Mean-field theory and entanglement in the XYZ model on a triangle

Each site has a spin ½ with Pauli matrices X, Y, Z, and a string is a product of these. Is the lowest energy of a product of single-site states also a lower bound on the lowest eigenvalue E₀?
  (a) H = −2X₁X₂ − 2X₁X₃ − 2X₂X₃ − Y₁Y₂ − Y₁Y₃ − Y₂Y₃ + 2Z₁Z₂ + 2Z₁Z₃ + 2Z₂Z₃
  (b) H = 2X₁X₂ − X₁X₃ + 2X₂X₃ − 3Y₁Y₂ − 3Y₁Y₃ − 3Y₂Y₃ + Z₁Z₂ + 3Z₁Z₃ + Z₂Z₃

Bounds are rounded outwards (lower ones down, upper ones up). Percentages come from the rounded numbers as printed.

(a) Such a product, with Bloch vectors (xᵢ, yᵢ, zᵢ), has the energy E = −2x₁x₂ − 2x₁x₃ − 2x₂x₃ − y₁y₂ − y₁y₃ − y₂y₃ + 2z₁z₂ + 2z₁z₃ + 2z₂z₃. Each vector has length at most 1, so with one Lagrange multiplier for each site,
  L = 4(x₁² + y₁² + z₁²) + 4(x₂² + y₂² + z₂²) + 4(x₃² + y₃² + z₃²) ≤ 12,
and completing the squares gives
  2E + L = (2x₁ − x₂ − x₃)² + 3(x₂ − x₃)² + (2z₁ + z₂ + z₃)² + (1/3)(3z₂ + z₃)² + (8/3)z₃² + (1/4)(4y₁ − y₂ − y₃)² + (5/12)(3y₂ − y₃)² + (10/3)y₃².
So every product of single-site states, and every mixture of them, has E ≥ −6.

Now allow entanglement, and take the state (unnormalized, with Z = 1 on ↑):
  4|↑↑↓⟩ + 4|↑↓↑⟩ − |↑↓↓⟩ + 4|↓↑↑⟩ − |↓↑↓⟩ − |↓↓↑⟩ + |↓↓↓⟩ on sites 1, 2 and 3, with ⟨X₁X₂⟩ = ⟨X₁X₃⟩ = ⟨X₂X₃⟩ = 21/26, ⟨Y₁Y₂⟩ = ⟨Y₁Y₃⟩ = ⟨Y₂Y₃⟩ = 1/2, ⟨Z₁Z₂⟩ = ⟨Z₁Z₃⟩ = ⟨Z₂Z₃⟩ = −4/13
This gives ⟨H⟩ = −2·(21/26) − 2·(21/26) − 2·(21/26) − 1/2 − 1/2 − 1/2 + 2·(−4/13) + 2·(−4/13) + 2·(−4/13) = −213/26 ≤ −8.1923. That is 37% deeper than the bound on products. So mean-field theory gives no lower bound, and every ground state is entangled.

On any set of mutually anticommuting strings P, Σ⟨P⟩² ≤ 1, because the operator Σ⟨P⟩P has the mean Σ⟨P⟩² and squares to that same number. These inequalities can be added with weights. The weighted sets
  1 × {X₂X₃, Y₁Y₂, Z₁Z₃}
  1 × {X₁X₂, Y₁Y₃, Z₂Z₃}
  1 × {X₁X₃, Y₂Y₃, Z₁Z₂}
add up to ⟨X₁X₂⟩² + ⟨X₁X₃⟩² + ⟨X₂X₃⟩² + ⟨Y₁Y₂⟩² + ⟨Y₁Y₃⟩² + ⟨Y₂Y₃⟩² + ⟨Z₁Z₂⟩² + ⟨Z₁Z₃⟩² + ⟨Z₂Z₃⟩² ≤ 3. By Cauchy–Schwarz, with each squared coupling divided by its coefficient in that sum,
  ⟨H⟩² ≤ 3·(4 + 4 + 4 + 1 + 1 + 1 + 4 + 4 + 4) = 81,
so all states have ⟨H⟩ ≥ −9.

Hence −9 ≤ E₀ ≤ −8.1923, a gap of 9.9% of the trial energy's depth below the spectrum's mean (at 0). Numerically (uncertified) E₀ ≈ −8.2111, so the lower bound has 98% of the slack.

(b) Here E = 2x₁x₂ − x₁x₃ + 2x₂x₃ − 3y₁y₂ − 3y₁y₃ − 3y₂y₃ + z₁z₂ + 3z₁z₃ + z₂z₃. With
  L = 6(x₁² + y₁² + z₁²) + 6(x₂² + y₂² + z₂²) + 6(x₃² + y₃² + z₃²) ≤ 18,
we have
  2E + L = (3/2)(2y₁ − y₂ − y₃)² + (9/2)(y₂ − y₃)² + (2/3)(x₁ + 3x₂ + x₃)² + (1/48)(16x₁ − 5x₃)² + (77/16)x₃² + (1/6)(6z₁ + z₂ + 3z₃)² + (1/18)(z₂ + 9z₃)² + (52/9)z₂².
So every product of single-site states has E ≥ −9.

Now allow entanglement, and take the state:
  2|↑↑↑⟩ + 6|↑↑↓⟩ + 2|↑↓↑⟩ − 3|↑↓↓⟩ + 6|↓↑↑⟩ − |↓↑↓⟩ − 3|↓↓↑⟩ − 4|↓↓↓⟩ on sites 1, 2 and 3, with ⟨X₁X₂⟩ = ⟨X₂X₃⟩ = −6/23, ⟨X₁X₃⟩ = 14/23, ⟨Y₁Y₂⟩ = ⟨Y₂Y₃⟩ = 18/23, ⟨Y₁Y₃⟩ = 22/23, ⟨Z₁Z₂⟩ = ⟨Z₂Z₃⟩ = 3/23, ⟨Z₁Z₃⟩ = −13/23
This gives ⟨H⟩ = 2·(−6/23) − 14/23 + 2·(−6/23) − 3·(18/23) − 3·(22/23) − 3·(18/23) + 3/23 + 3·(−13/23) + 3/23 = −245/23 ≤ −10.6521. That is 18% deeper than the bound on products, so the ground state is entangled.

The weighted sets
  4 × {X₂X₃, Y₁Y₂, Z₁Z₃}
  3 × {X₁X₂, Y₁Y₃, Z₂Z₃}
  1 × {X₂X₃, Y₁Y₃, Z₁Z₂}
  2 × {X₁X₂, Y₂Y₃, Z₁Z₃}
  2 × {X₁X₃, Y₂Y₃, Z₁Z₂}
add up to 5⟨X₁X₂⟩² + 2⟨X₁X₃⟩² + 5⟨X₂X₃⟩² + 4⟨Y₁Y₂⟩² + 4⟨Y₁Y₃⟩² + 4⟨Y₂Y₃⟩² + 3⟨Z₁Z₂⟩² + 6⟨Z₁Z₃⟩² + 3⟨Z₂Z₃⟩² ≤ 12. By Cauchy–Schwarz,
  ⟨H⟩² ≤ 12·(4/5 + 1/2 + 4/5 + 9/4 + 9/4 + 9/4 + 1/3 + 9/6 + 1/3) = 661/5,
so all states have ⟨H⟩ ≥ −11.4979.

Hence −11.4979 ≤ E₀ ≤ −10.6521, a gap of 7.9% of the trial energy's depth below the spectrum's mean (at 0). Numerically E₀ ≈ −10.6629, so the lower bound has 99% of the slack.